Temple and Schur bounds for Ni₃Cu as a square

Sites 1, 2, 3 are Ni²⁺ (s = 1); site 4 is Cu²⁺ (s = 1/2). H = Σ J Sᵢ·Sⱼ over 4 bonds (model values, cm⁻¹):
J = 20 on 3–4
J = 15 on 1–4
J = −4 on 1–2, 2–3
Bound E(S), the lowest energy of total spin S, and find the ground state's spin.

Bounds are rounded outwards (lower ones down, upper ones up), and the terms of Schur's sum are rounded up. Errors and differences come from the printed numbers.

With S(…) summing spins, H is H₀ = 15 S(1,3)·S₄ − 4 S(1,3,4)·S₂ plus V = 4 S₂·S₄ + 5 S₃·S₄. If S(1,3) and S(1,3,4) have spins a and b, H₀ has Kambe's levels ε = −7.5 a(a+1) + 9.5 b(b+1) − 2 S(S+1) − 1.625. Piece by piece,
  4 S₄·S(2,3) ≥ −4×(1/2)×(2 + 1) = −6
  S₃·S₄ ≥ −(1/2)×(1 + 1) = −1
Pairs in several pieces get their full J: 4 + 1 = 5 on 3–4. So V ≥ −6 − 1 = −7.

By Weyl, a sector's nth level is at least its nth ε − 7; ρ is this bound for n = 2. Its first Kambe state has ⟨H⟩ = η ≥ E, where each bond of V adds J × projection factors × the dot product of the groups it joins. V's squared elements w to other states follow from 6j symbols, and only nonzero ones are listed. Temple gives E ≥ η − Σw/(ρ − η) if η < ρ. The Schur complement gives E ≥ L if L < ρ and Σ w/(ε − 7 − L) ≤ η − L.

S = 5/2, 3 multiplets: (a, b) = (2, 3/2) at ε = −28.5, (1, 3/2) at 1.5, (2, 5/2) at 19.
  η = −28.5 + 4×(−1/5)×(3/2) + 5×(1/2)×(−3/2) = −33.45, and ρ = −5.5.
  To (1, 3/2) at 1.5: w = 5²×5/16 = 7.8125
  To (2, 5/2) at 19: w = 4²×14/25 = 8.96
  Temple: E ≥ −33.45 − 16.7725/27.95 ≥ −34.051.
  Schur: L = −33.921 works, as 7.8125/28.421 + 8.96/45.921 ≤ 0.2749 + 0.1952 = 0.4701 ≤ 0.471.

S = 3/2, 5 multiplets: (a, b) = (2, 3/2) at ε = −18.5, (1, 1/2) at −17, (0, 1/2) at −2, (1, 3/2) at 11.5, …
  η = −18.5 + 4×(−1/5)×(−1) + 5×(1/2)×(−3/2) = −21.45, and ρ = −24.
  To (1, 3/2) at 11.5: w = 5²×5/16 = 7.8125
  To (2, 5/2) at 29: w = 4²×9/25 = 5.76
  Temple fails, as η ≥ ρ.
  Schur: L = −24.001 works, as 7.8125/28.501 + 5.76/46.001 ≤ 0.2742 + 0.1253 = 0.3995 ≤ 2.551. Only L < ρ stops L from rising, although V doesn't couple the first state to the second.

Diagonalization certifies −33.8170 ≤ E(5/2) ≤ −33.8169. Errors from that upper end, relative to η − E ≈ −33.45 + 33.8169 = 0.3669, with Schur and Ritz keeping the lowest Kambe states exactly:
  Weyl: ≥ −35.5 (459%)
  Temple: ≥ −34.051 (64%)
  1 state: ≥ −33.921 (28%), ≤ −33.45 (100%)
  2 states: ≥ −33.848 (8.5%), ≤ −33.653 (45%)
Second-order perturbation theory, −33.45 − 7.8125/30 − 8.96/47.5 ≈ −33.899, is too low by 22% of η − E.

For other spins Weyl gives E(1/2) ≥ −19.5 from (2, 3/2), E(7/2) ≥ −2 from (2, 5/2). So S = 5/2 is lowest, by between −24.001 + 33.8169 = 9.8159 and −21.45 + 33.817 = 12.367 cm⁻¹.